A perturbation series with a proved remainder for a linear rotor in an axial field

A linear rotor has H = L² + V with V = gP and P = −cos θ, in units of its rotational constant. E₀ is its lowest energy. Enclose E₀ for every g ≥ 0.

Bounds are rounded outwards (lower ones down, upper ones up). Percentage gaps come from the rounded numbers as printed.

The ground state has no node, so work among functions of θ alone. Here ∇²ψ = ψ″ + ψ′ cot θ, with weight sin θ. Put c = cos θ ∈ [−1, 1].

For W = w(c) sin θ, E₀ lies between the extremes of the local energy of exp(−∫W), U = V + div W − W², where div W = 2cw − (1 − c²)dw/dc. Expand W = gW₁ + g²W₂, and make U constant order by order. At order k, div Wₖ must be a source's mean minus that source, where ⟨cⁿ⁺²⟩/⟨cⁿ⟩ = (n + 1)/(n + 3) and odd moments vanish.

Order 1. The source is P = −c, with mean 0. So div W₁ = c and W₁ = (1/2) sin θ.

Order 2. The source is −W₁² = c²/4 − 1/4, with mean 1/12 − 1/4 = −1/6. So div W₂ = 1/12 − c²/4 and W₂ = −(c/12) sin θ.

What remains is U = −g²/6 + g³A − g⁴W₂², with A = −2W₁W₂ = c/12 − c³/12. Now
  12A + 2/5 = −c³ + c + 2/5 = (c + 3/5)²(11/10 − c) + (1/10)(c + 1/5)² ≥ 0
  2/5 − 12A = c³ − c + 2/5 = (c − 3/5)²(c + 11/10) + (1/10)(c − 1/5)² ≥ 0
and as |cⁿ sin θ| ≤ √(nⁿ/(n + 1)ⁿ⁺¹), |W₂| ≤ (1/12)(1/2) ≤ √(1/576). So
  −g²/6 − g³/30 − g⁴/576 ≤ E₀ ≤ g³/30 − g²/6

At three couplings, the last bounds on E₀ and their gap as a share of the second-order term are
g | lower | upper | numerical (uncertified) | size of that term | gap
1/8 | −0.002670 | −0.002539 | −0.002602 | 0.00260 | 5.0%
1/2 | −0.0460 | −0.0375 | −0.0411 | 0.0417 | 20%
2 | −0.97 | −0.40 | −0.56 | 0.667 | 85%